Ising model on the simple cubic lattice, with J₁, J₃ and J₄

The infinite simple cubic lattice consists of the integer points (x, y, z), with metric R² = x² + y² + z². Each site has a spin σ = ±1, and H = Σ J σᵢσⱼ, counting each pair once, with couplings labelled by symmetry class.

class | R² | example | pairs per site
1 | 1 | (0,0,0) to (1,0,0) | 3
3 | 3 | (0,0,0) to (1,1,1) | 4
4 | 4 | (0,0,0) to (2,0,0) | 3

Bound the ground-state energy per site, E₀, for (J₁, J₃, J₄) = (−3, −2, 2), (1, −1, 1), (4, −1, 1), (−5, 1, 1), (5, −3, 3), (−5, 3, 1) and (−5, 2, 2).

With spatial averages C = ⟨σᵢσⱼ⟩, the energy per site is E = 3J₁C₁ + 4J₃C₃ + 3J₄C₄. An inequality that holds in every state of a small cluster can be averaged over all the cluster's symmetry images. That makes it a linear constraint on these moments in any configuration, periodic or not. Below, a, b, c, … are the values on a cluster's sites, in order, and brackets give the classes of their pairs. Each step adds a constraint that the last optimum violates, and minimizes E again. The steps were picked from a wider search, with the final certificate known.

For (−3, −2, 2), E = −9C₁ − 8C₃ + 6C₄. Term by term, E ≥ −23 at the moments (C₁, C₃, C₄) = (1, 1, −1).
On the straight row a (0,0,0), b (1,0,0), c (2,0,0) [ab, bc in class 1; ac in 4], ⟨(a−b+c)²⟩ = 3 − 4C₁ + 2C₄ ≥ 1, as the sum is odd, so L₁ = 1 − 2C₁ + C₄ ≥ 0. It was −2 at the last optimum; now linear programming gives E ≥ −14 at (0, 1, −1).
On the triangle a (0,0,0), b (2,0,0), c (1,1,1) [ac, bc in 3; ab in 4], (a+b−c)² ≥ 1 gives L₂ = 1 − 2C₃ + C₄ ≥ 0. It was −2; now E ≥ −11 at (1, 1, 1).
The certificate is E + 11 = (9/2)L₁ + (3/2)L₂ + 5(1 − C₃), in which no term is negative. From above, a search of periodic cells suggests σ = +1 everywhere. Per cell 0 of 3, 0 of 4 and 0 of 3 pairs are antiparallel, which matches the optimum, so E₀ = −11.
Relative to the ordering energy (a uniformly random configuration’s energy minus this one’s), 11, the gap went 109%, 27%, 0, and dropping one constraint reopens it to 36% (L₁) or 27% (L₂). For general couplings the multipliers are −3J₁/2 on L₁, (3J₁ + 6J₄)/2 on L₂ and −3J₁ − 4J₃ − 6J₄ on (1 − C₃). Varying J₃ alone, the proof holds for J₃ ≤ −3/4. Above −3/4 the structure is beaten by σ = −1 only where x + y − z ≡ 0, 1 mod 4 (4-site cell), with moments (0, 0, −1).

For (1, −1, 1), E = 3C₁ − 4C₃ + 3C₄. With L₁ and L₂, E ≥ −6 at (−1, 0, −1).
On the sites of L₁, (a+b+c)² ≥ 1 gives L₃ = 1 + 2C₁ + C₄ ≥ 0. It was −2; now E ≥ −4 at (−1, 1, 1).
On the tetrahedron a (1,1,0), b (0,0,1), c (0,0,0), d (1,0,0) [bc, cd, da in 1; ab in 3], one of a = b, b ≠ c, c ≠ d, d ≠ a must fail. Their failure rates obey (1 − C₃)/2 + 3(1 + C₁)/2 ≥ 1, or L₄ = 2 + 3C₁ − C₃ ≥ 0. It was −2; now E ≥ −7/2 at (−1/2, 1/2, 0).
On a (0,0,−1), b (1,−1,0), c (1,0,0), d (2,0,0), e (0,1,0), f (1,1,0), g (0,0,1) [bc, cd, cf, ef in 1; ac, ae, bd, ce, cg, df, eg in a further class 2, with R² = 2; ab, af, bg, fg in 3; ag, bf in 4; ad, be, de, dg in a further class 5, with R² = 5], ⟨(b+c+d+e+2f−a−g)²⟩ = 10 + 12C₁ − 12C₃ + 6C₄, so L₅ = 5 + 6C₁ − 6C₃ + 3C₄ ≥ 0. It was −1; now E ≥ −10/3 at (−1/3, 1/3, −1/3).
On a (1,0,−1), b (0,−1,0), c (2,−1,0), d (0,0,0), e (1,0,0), f (2,0,0), g (0,1,0), k (2,1,0), l (1,0,1), add these lines, whose means follow the arrows:
  ae + bd + cf + de + dg + ef + el + fk → 8C₁
  −(ab + ac + ag + ak + bl + cl + gl + kl) → −8C₃
  3al + bg + ck + df → 6C₄
Over 2⁹ states the least sum is −6, so L₆ = 3 + 4C₁ − 4C₃ + 3C₄ ≥ 0. It was −2/3; now E ≥ −3 at (0, 0, −1).
The certificate is E + 3 = (1/6)L₁ + (1/3)L₂ + (5/6)L₆. Take σ = −1 only where x + y − z ≡ 0, 1 mod 4 (4-site cell). Per cell 6 of 12, 8 of 16 and 12 of 12 pairs are antiparallel, which matches the optimum, so E₀ = −3.
Relative to the ordering energy, 3, the gap went 100%, 33%, 17%, 11%, 0, and dropping one constraint reopens it to 13% (L₂) or 11% (L₆). Dropping just L₁ costs nothing. As C₃ = (1/3)L₁ − (5/6)L₂ + (1/6)L₆, any configuration within ε of E₀ has −(5/2)ε ≤ C₃ ≤ 2ε.

For (4, −1, 1), E = 12C₁ − 4C₃ + 3C₄. With L₁ to L₆, E ≥ −53/7 at (−4/7, 2/7, 1/7).
On a (0,0,−1), b (1,−1,0), c (0,0,0), d (1,0,0), e (2,0,0), f (0,1,0), g (1,1,0), k (0,0,1) [ac, bd, cd, cf, ck, de, dg, fg in 1; ad, af, bc, be, cg, df, dk, eg, fk in 2; ab, ag, bk, gk in 3; ak, bg, ce in 4; ae, bf, ef, ek in 5], ⟨(b+c+2d+e+f+g−a−k)²⟩ = 11 + 16C₁ − 8C₃ + 6C₄ ≥ 1, so L₇ = 5 + 8C₁ − 4C₃ + 3C₄ ≥ 0. It was −2/7; now E ≥ −37/5 at (−3/5, 1/5, 1/5).
On a (1,0,−1), b (0,1,−1), c (0,−1,0), d (−1,0,0), e (0,0,0), f (1,0,0), g (0,1,0), k (1,0,1), l (0,1,1), add:
  14(ef + eg) + 8(ce + de) + 7(af + bg + fk + gl) → 72C₁
  −4(ac + ag + bd + bf + ck + dl + fl + gk) → −32C₃
  4(cg + df) + 2(ak + bl) → 12C₄
  4cd + ae + be + ek + el − 4(ab + kl) → 0, in class 2
Over 2⁹ states the least sum is −44, so L₈ = 11 + 18C₁ − 8C₃ + 3C₄ ≥ 0. It was −4/5; now E ≥ −7 at (−2/3, 0, 1/3).
The certificate is E + 7 = (3/2)L₃ + (1/2)L₈. Take σ = −1 only where 2x + 2y + z ≡ 0, 1 mod 4 (4-site cell). Per cell 10 of 12, 8 of 16 and 4 of 12 pairs are antiparallel, which matches the optimum, so E₀ = −7.
Relative to the ordering energy, 7, the gap went 8.2%, 5.7%, 0, and dropping one constraint reopens it to 29% (L₃) or 5.7% (L₈). The simpler choice of σ = −1 only where x + y + z ≡ 0 mod 2 (2-site cell, rock-salt order) has moments (−1, −1, 1), so the certificate's nonzero term is L₈ = 4, and it lies (1/2)·4 = 2 above the lower bound.

For (−5, 1, 1), E = −15C₁ + 4C₃ + 3C₄. With L₁ to L₈, E ≥ −16 at (1, −1, 1).
On the tetrahedron a (1,1,0), b (1,0,0), c (0,0,0), d (0,0,1) [ab, bc, cd in 1; da in 3], one of a = b, b = c, c = d, d ≠ a must fail. Their failure rates obey 3(1 − C₁)/2 + (1 + C₃)/2 ≥ 1, or L₉ = 2 − 3C₁ + C₃ ≥ 0. It was −2; now E ≥ −10 at (1/3, −1, −1/3).
On the sites of L₂, (a+b+c)² ≥ 1 gives L₁₀ = 1 + 2C₃ + C₄ ≥ 0. It was −4/3; now E ≥ −19/2 at (1/2, −1/2, 0).
On the sites of L₅, ⟨(a+b−c+d−e+2f+g)²⟩ = 10 − 12C₁ + 12C₃ + 6C₄, so L₁₁ = 5 − 6C₁ + 6C₃ + 3C₄ ≥ 0. It was −1; now E ≥ −28/3 at (5/9, −1/3, 1/9).
On the sites of L₇, ⟨(a+b+c−2d+e−f+g+k)²⟩ = 11 − 16C₁ + 8C₃ + 6C₄ ≥ 1, so L₁₂ = 5 − 8C₁ + 4C₃ + 3C₄ ≥ 0. It was −4/9; now E ≥ −46/5 at (3/5, −1/5, 1/5).
On the sites of L₈, add:
  −7(af + bg + fk + gl) − 8(ce + de) − 14(ef + eg) → −72C₁
  4(ac + ag + bd + bf + ck + dl + fl + gk) → 32C₃
  4(cg + df) + 2(ak + bl) → 12C₄
  4cd + ae + be + ek + el − 4(ab + kl) → 0, in class 2
Over 2⁹ states the least sum is −44, so L₁₃ = 11 − 18C₁ + 8C₃ + 3C₄ ≥ 0. It was −4/5; now E ≥ −9 at (2/3, 0, 1/3).
The certificate is E + 9 = (9/4)L₁ + 2L₉ + (1/4)L₁₃. Take σ = −1 only where z ≡ 0, 1 mod 4 (4-site cell). Per cell 2 of 12, 8 of 16 and 4 of 12 pairs are antiparallel, which matches the optimum, so E₀ = −9.
Relative to the ordering energy, 9, the gap went 78%, 11%, 5.6%, 3.7%, 2.2%, 0, and dropping one constraint reopens it to 17% (L₁), 11% (L₉) or 2.2% (L₁₃). For general couplings the multipliers are (6J₄ − 3J₁ − 12J₃)/4 on L₁, −2J₁ − 4J₃ − 4J₄ on L₉ and (J₁ + 4J₃ + 2J₄)/4 on L₁₃. Varying J₄ alone, the proof holds for 1/2 ≤ J₄ ≤ 3/2. Below 1/2 the structure is beaten by σ = +1 everywhere, with moments (1, 1, 1).

For (5, −3, 3), E = 15C₁ − 12C₃ + 9C₄. With L₁ to L₁₃, E ≥ −21/2 at (−1/2, 1/4, 0).
On a (0,0,−1), b (1,−1,0), c (0,0,0), d (1,0,0), e (−1,1,0), f (0,1,0), g (1,1,0), k (0,0,1), add:
  6(ac + ck) + 4(bd + cd + cf + dg + ef + fg) → 36C₁
  −5(ab + ae + bk + ek) − 6(ag + gk) → −32C₃
  10ak + 5(bg + eg) → 20C₄
  4df − (bc + ce) − 2cg → 0, in class 2
Over 2⁸ states the least sum is −24, so L₁₄ = 6 + 9C₁ − 8C₃ + 5C₄ ≥ 0. It was −1/2; now E ≥ −10 at (−1/3, 1/6, −1/3).
The certificate is E + 10 = L₃ + L₆ + L₁₄. Take σ = −1 only at (0,0,0), (1,1,0), (1,2,0), (0,3,0), (0,1,1), (1,1,1), (0,2,1), (1,3,1), (0,0,2), (0,2,2), (0,0,3), (0,3,3), with periods (1,0,2), (2,0,−2), (0,4,0) (24-site cell). Per cell 48 of 72, 40 of 96 and 48 of 72 pairs are antiparallel, which matches the optimum, so E₀ = −10.
Relative to the ordering energy, 10, the gap went 5.0%, 0, and dropping one constraint reopens it to 5.0% (L₃), 2.9% (L₆) or 5.0% (L₁₄). The simpler choice of σ = −1 only where x + y − z ≡ 0, 1 mod 4 (4-site cell) has moments (0, 0, −1), so the certificate's nonzero term is L₁₄ = 1, and it lies 1 above the lower bound.

For (−5, 3, 1), E = −15C₁ + 12C₃ + 3C₄. With L₁ to L₁₄, E ≥ −14 at (1/3, −1, 1).
The certificate is E + 14 = 5L₉ + 3L₁₀ + (1 + C₃). Take σ = −1 only where z ≡ 0 mod 2 (2-site cell). Per cell 2 of 6, 8 of 8 and 0 of 6 pairs are antiparallel, which matches the optimum, so E₀ = −14.
For general couplings the multipliers are −J₁ on L₉, 3J₄ on L₁₀ and J₁ + 4J₃ − 6J₄ on (1 + C₃). Varying J₄ alone, the proof holds for 0 ≤ J₄ ≤ 7/6.

For (−5, 2, 2), E = −15C₁ + 8C₃ + 6C₄. With L₁ to L₁₄, E ≥ −29/3 at (1/3, −1/3, −1/3).
On a (1,0,−1), b (0,−1,0), c (2,−1,0), d (0,0,0), e (1,0,0), f (2,0,0), g (0,1,0), k (1,1,0), l (2,1,0), m (1,0,1), add:
  −(bd + cf + de + dg + ef + fl + gk + kl) − 2(ae + ek + em) → −14C₁
  ab + ac + ag + al + bm + cm + gm + lm → 8C₃
  2am + bc + bg + cl + gl → 6C₄
  dk + fk − (be + ce) → 0, in class 2
Over 2¹⁰ states the least sum is −8, so L₁₅ = 4 − 7C₁ + 4C₃ + 3C₄ ≥ 0. It was −2/3; now E ≥ −43/5 at (3/5, −1/10, 1/5).
On a (0,0,−1), b (−1,−1,0), c (0,−1,0), d (1,−1,0), e (−1,0,0), f (0,0,0), g (1,0,0), k (−1,1,0), l (0,1,0), m (1,1,0), o (0,−1,1), p (−1,0,1), r (0,0,1), s (1,0,1), t (0,1,1), add:
  −2(co + ep + gs + lt + or + pr + rs + rt) − 7(bc + be + cd + dg + ek + gm + kl + lm) − 10(cf + ef + fg + fl) − 16(af + fr) → −144C₁
  8(ab + ad + ak + am + br + dr + kr + mr) + 2(cp + cs + eo + et + go + gt + lp + ls) → 80C₃
  16ar + 7(bd + bk + dm + km) + 2(ot + ps) → 48C₄
  2(ce + cg + el + gl) − 2(bf + df + fk + fm) → 0, in class 2
  bg + bl + ck + cm + de + dl + em + gk − 2(ct + es + gp + lo) → 0, in class 5
Over 2¹⁵ states the least sum is −80, so L₁₆ = 5 − 9C₁ + 5C₃ + 3C₄ ≥ 0. It was −3/10; now E ≥ −59/7 at (3/7, −1/7, −1/7).
The certificate is E + 59/7 = (3/7)L₁ + (9/7)L₁₅ + (4/7)L₁₆. Take σ = −1 only at (0,0,−1), (−1,0,0), (0,0,0), (0,3,0), (−1,0,1), (0,0,1), (0,1,1), (1,1,1), (0,2,1), (0,3,1), (0,1,2), (0,1,3), with periods (2,0,−2), (1,2,2), (1,−2,2) (24-site cell). Per cell 24 of 72, 56 of 96 and 48 of 72 pairs are antiparallel, and the moments are (1/3, −1/6, −1/3), so −59/7 ≤ E₀ ≤ −25/3. The gap, (4/7)·(1/6) = 2/21, comes from L₁₆ = 1/6. The search did not close it.
Relative to the ordering energy, 25/3, the gap went 16%, 3.2%, 1.1%, and dropping one constraint widens it to 4.3% (L₁), 5.0% (L₁₅) or 3.2% (L₁₆). The simpler choice of σ = −1 only where z ≡ 0, 1 mod 4 (4-site cell) has moments (2/3, 0, 1/3), so the certificate's nonzero term is L₁₅ = 1/3, and it lies (9/7)·(1/3) = 3/7 above the lower bound.

The searches whose results were kept took 3 s.